Relaxation of a shock in a biased exclusion process with up to 2 particles a site

A particle hops from a site with a to a neighbour with b at rate u(a)v(b) times 4/5 to the right and 1/5 to the left, where u(1…2) = 2, 3 and v(0…1) = 2, 3. Detailed balance makes minus the generator similar to a symmetric H = Σhᵢ on the infinite chain. Bound Δ, the infimum of its positive spectrum over finite changes to the empty chain, the full chain and the kink that is empty on the left and full on the right.

All bounds are rounded outwards (lower ones down, upper ones up). The percentage width comes from the printed bounds, as does the percentage after “more than”, which is rounded up.

By occupations, minus the generator has these nonzero blocks on one bond:
01 10: [[4,−4], [−16,16]]/5, eigenvalues 0, 4
02 11 20: [[6,−6,0], [−24,30,−6], [0,−24,24]]/5, eigenvalues 0, 18/5, 42/5
12 21: [[9,−9], [−36,36]]/5, eigenvalues 0, 9
The largest eigenvalue of any block is at most 9. The slowest blocks on two bonds are
001 010 100: [[4,−4,0], [−16,20,−4], [0,−16,16]]/5, eigenvalues 0, 12/5, 28/5
002 011 020 101 110 200: [[6,−6,0,0,0,0], [−24,34,−6,−4,0,0], [0,−24,30,0,−6,0], [0,−16,0,20,−4,0], [0,0,−24,−16,46,−6], [0,0,0,0,−24,24]]/5, eigenvalues 0, 2.32, 4.13, 4.98, 8.70, …
012 021 102 111 120 201 210: [[13,−9,−4,0,0,0,0], [−36,42,0,−6,0,0,0], [−16,0,22,−6,0,0,0], [0,−24,−24,60,−6,−6,0], [0,0,0,−24,33,0,−9], [0,0,0,−24,0,28,−4], [0,0,0,0,−36,−16,52]]/5, eigenvalues 0, 2.88, 4.68, 5.77, 9.04, …
022 112 121 202 211 220: [[6,−6,0,0,0,0], [−24,39,−9,−6,0,0], [0,−36,45,0,−9,0], [0,−24,0,30,−6,0], [0,0,−36,−24,66,−6], [0,0,0,0,−24,24]]/5, characteristic polynomial x(5x − 54)(25x⁴ − 780x³ + 7695x² − 29700x + 38556), eigenvalues 0, 2.85, 4.57, 7.08, 54/5, …

Upper bounds. A lone particle or hole has the band w(1 − (4/5)cos k), with w = 4 or 9, so Δ ≤ 4/5. A kink's sector has exactly one zero mode, so by min–max the second level of any truncation is at least Δ. The configurations …0022…, …001122…, …0010122…, …002022…, …0012122… give [[6,−6,0,0,0], [−24,43,−4,−6,−9], [0,−16,33,0,0], [0,−24,0,36,0], [0,−36,0,0,58]]/5, whose lowest level is about 0.239 and whose second is at most 4.71. A droplet, a few particles in the empty chain or holes in the full one, has no zero mode, so its first level counts. It is taken up to translation, at k = 0. Keeping more and more configurations:
sector of | configurations kept | Δ ≤ | seconds, including any abandoned larger truncations
…0022… | 5, 19, 147 | 4.71, 2.18, 1.19 | 1
…00122… | 6, 22, 164 | 3.78, 2.12, 1.19 | 0.8
…00200… | 3, 5, 9, 15, 31 | 2.20, 1.84, 1.68, 1.63, 1.61 | 0.03
…002100… | 8, 19, 53, 134, 526 | 2.98, 2.55, 2.41, 2.37, 2.37 | 1
…22022… | 3, 5, 9, 15, 31 | 3.22, 2.86, 2.77, 2.77, 2.77 | 0.04
…220122… | 8, 19, 53, 134, 526 | 3.94, 3.54, 3.46, 3.46, 3.46 | 1

Lower bounds. Let εₘ be the least nonzero level of m consecutive terms with open ends. Terms more than 1 apart commute, so their products are ≥ 0, and ‖h‖ ≤ 9. Squaring the block and adding its translates, as Knabe did, then gives Δ ≥ (mεₘ − 9)/(m − 1), which no length below makes positive. Gosset and Mozgunov's weights j(m + 1 − j) on the terms give (28/27)(ε₆ − 27/28) at m = 6. More flexibly, a semidefinite program makes Σᵢⱼhᵢhⱼ/(m − |i − j|) − γΣhᵢ/m + Y⊗1 − 1⊗Y ≥ 0 on the block, where Y acts on the excited states of m − 1 terms, within each class of strings that they connect. Over all translates Y cancels and only distant products are missing, so H² ≥ γH and Δ ≥ γ.
m | largest matrix | εₘ ≥ | particles in it | Gosset–Mozgunov | unknowns in Y | γ | seconds
2 | 7 | 2.321 | 2 | none | 5 | 0.799999 | 0.03
3 | 19 | 1.717 | 2 | none | – | not run | <0.01
4 | 51 | 1.404 | 2 | none | – | not run | 0.02
5 | 141 | 1.226 | 2 | none | – | not run | 0.05
6 | 393 | 1.115 | 2 | 0.156 | – | not run | 0.5

What mattered at m = 2. Each version of that inequality is limited by a worst block state (uncertified), whose products at distance 0, 1, … add up to about the best γ, in units of its energy. With Y = 0 it has 62, 38% of its energy on successive terms, whereas Y forces equal shares.
version | % of its energy in the leading parts of h, by particles n on the bond | products by distance | γ
Y = 0 | n = 2: 72, n = 3: 28 | 5.397, −4.814 | 0.583
full | n = 1: 100 | 4.000, −3.200 | 0.799999

So 0.799999 ≤ Δ ≤ 4/5, a width of under 0.001% of the upper bound. No kink or droplet has a positive level more than 0.00013% below the lower of the lone particle's and hole's bands.